Rydberg blockade on a 30-site patch of the maple-leaf lattice, at detuning Δ = 0.5

30 atoms sit on a triangular grid of spacing 1 (dots are empty):
   1   .   .   .   .   .
 2   3   .   4   .   .
   5   6   7   8   .   .
 .   9  10  11   .   .
  12   .  13  14  15  16
17  18  19  20  21  22
  23  24  25   .  26   .
 .   .  27  28  29   .
   .   .  30   .   .   .
A radius of 1.3 blockades 58 pairs. No such pair may be doubly excited. In units of half the Rabi frequency, H = −Σ σˣᵢ − Δk on the allowed configurations, where k counts excited atoms and Δ = 0.5. Bound the lowest energy E₀.

Bounds, including those on Hψ/ψ, ⟨k⟩ and the cliques' levels, are rounded outwards (lower ones down, upper ones up). Widths come from the printed bounds.

Keeping the blockade only inside the cliques {1,2,3}, {4,7,8}, {5,6,9}, {10,11,13}, {12}, {14,20,21}, {15,16,22}, {17,18,23}, {19,24,25}, {26,29}, {27,28,30} enlarges the space, which can only lower the energy. Each clique is then a superatom whose drive grows as √size, with lowest level −(0.5 + √(0.25 + 4×3))/2 = −2, −(0.5 + √(0.25 + 4×2))/2 > −1.687 and −(0.5 + √(0.25 + 4×1))/2 > −1.281, so E₀ ≥ −9×2 − 1.687 − 1.281 = −20.968.

Off-diagonal elements are ≤ 0, so E₀ ≥ min Hψ/ψ for any ψ > 0 (Barta). The N(k) configurations with k excitations leave at most F(k) atoms free to be excited. Take ψ = 0.7ᵏ. Then Hψ/ψ (last column) is lowest for an excited set that leaves the most free:
k | N | such a set | its free atoms | F | −k/0.7 − 0.5k − 0.7F ≥
0 | 1 | {} | {1…30} | 30 | −21
1 | 30 | {1} | {4…30} | 27 | −20.83
2 | 377 | {29,30} | {1…25} | 25 | −21.36
3 | 2594 | {1,29,30} | {4…25} | 22 | −21.19
4 | 10,726 | {1,4,29,30} | {5,6,9…25} | 19 | −21.02
5 | 27,557 | {1,4,5,12,23} | {10,11,13,14,15,16,19,20,21,22,25…30} | 16 | −20.85
6 | 44,018 | {1,5,12,23,29,30} | {4,7,8,10,11,13,14,15,16,19,20,21,22,25} | 14 | −21.38
7 | 42,635 | {1,4,5,12,23,29,30} | {10,11,13,14,15,16,19,20,21,22,25} | 11 | −21.2
8 | 23,733 | {1,4,5,10,12,23,29,30} | {14,15,16,19,20,21,22,25} | 8 | −21.03
9 | 6914 | {1,5,12,16,21,23,25,29,30} | {4,7,8,10,11,13} | 6 | −21.56
10 | 910 | {1,4,5,10,12,14,16,19,23,26} | {27,28,30} | 3 | −21.39
11 | 42 | {1,4,5,10,12,14,16,19,23,26,27} | {} | 0 | −21.22
So this ψ gives E₀ ≥ −21.56. From above, ψ = 0.65ᵏ weights the rows by N×0.4225ᵏ ≈ 1, 12.7, 67.3, 196, 342, 371, 250, 102, 24.1, 2.97, 0.165, 0.00322. The unrounded weights give ⟨k⟩ ≥ 4.671, so E₀ ≤ −(0.5 + 2/0.65)⟨k⟩ ≤ −16.70.

Now let ψ be any function of k. Barta gives E₀ ≥ −21.17 if every ratio r(k) = ψ(k+1)/ψ(k) has F(k)r(k) ≤ 21.17 − 0.5k − k/r(k−1). Rounding each down:
  r(0) = 21.17/30 → 0.7056
  r(1) = (21.17 − 0.5 − 1/0.7056)/27 → 0.713
  r(2) = (21.17 − 1 − 2/0.713)/25 → 0.6945
  r(3) = (21.17 − 1.5 − 3/0.6945)/22 → 0.6977
  r(4) = (21.17 − 2 − 4/0.6977)/19 → 0.7072
  r(5) = (21.17 − 2.5 − 5/0.7072)/16 → 0.7249
  r(6) = (21.17 − 3 − 6/0.7249)/14 → 0.7066
  r(7) = (21.17 − 3.5 − 7/0.7066)/11 → 0.7057
  r(8) = (21.17 − 4 − 8/0.7057)/8 → 0.7292
  r(9) = (21.17 − 4.5 − 9/0.7292)/6 → 0.7212
  r(10) = (21.17 − 5 − 10/0.7212)/3 → 0.768
and finally 21.17 − 5.5 − 11/0.768 ≈ 1.3 ≥ 0. This is a tridiagonal eigenproblem with squared off-diagonals (k+1)F(k) = 30, 54, 75, 88, 95, 96, 98, 88, 72, 60, 33. Rayleigh's upper bound replaces F(k) by its mean (k+1)N(k+1)/N(k), giving 30, 2²×377/30 ≈ 50.3, 3²×2594/377 ≈ 61.9, 4²×10726/2594 ≈ 66.2, 5²×27557/10726 ≈ 64.2, 6²×44018/27557 ≈ 57.5, 7²×42635/44018 ≈ 47.5, 8²×23733/42635 ≈ 35.6, 9²×6914/23733 ≈ 23.6, 10²×910/6914 ≈ 13.2, 11²×42/910 ≈ 5.58.

Barta's and Rayleigh's bounds, each optimized separately, with parameters counted after symmetry and widths relative to the 11.7852 that driving provably gains below −5.5:
  ψ(k), from the two tridiagonal eigenvalues (11 parameters): [−21.1649, −16.7357], 38%
  a factor per excited atom (30 parameters, 1 s): [−20.4763, −17.1722], 28%
  × a function of k (40 parameters, 3 s): [−19.7249, −17.1837], 22%
  × a factor per free atom (66 parameters, 23 s): [−17.8388, −17.2748], 4.8%
  eigenvector (all 159,537 configurations, 1 s): [−17.2853, −17.2852]

Eigenvectors also give E₀ ≥ −16.0342 at Δ = 0.25 and −18.6856 at 0.75. By concavity in Δ, the ground state's ⟨k⟩ lies between 4(17.2852 − 16.0342) = 5.004 and 4(18.6856 − 17.2852) = 5.6016.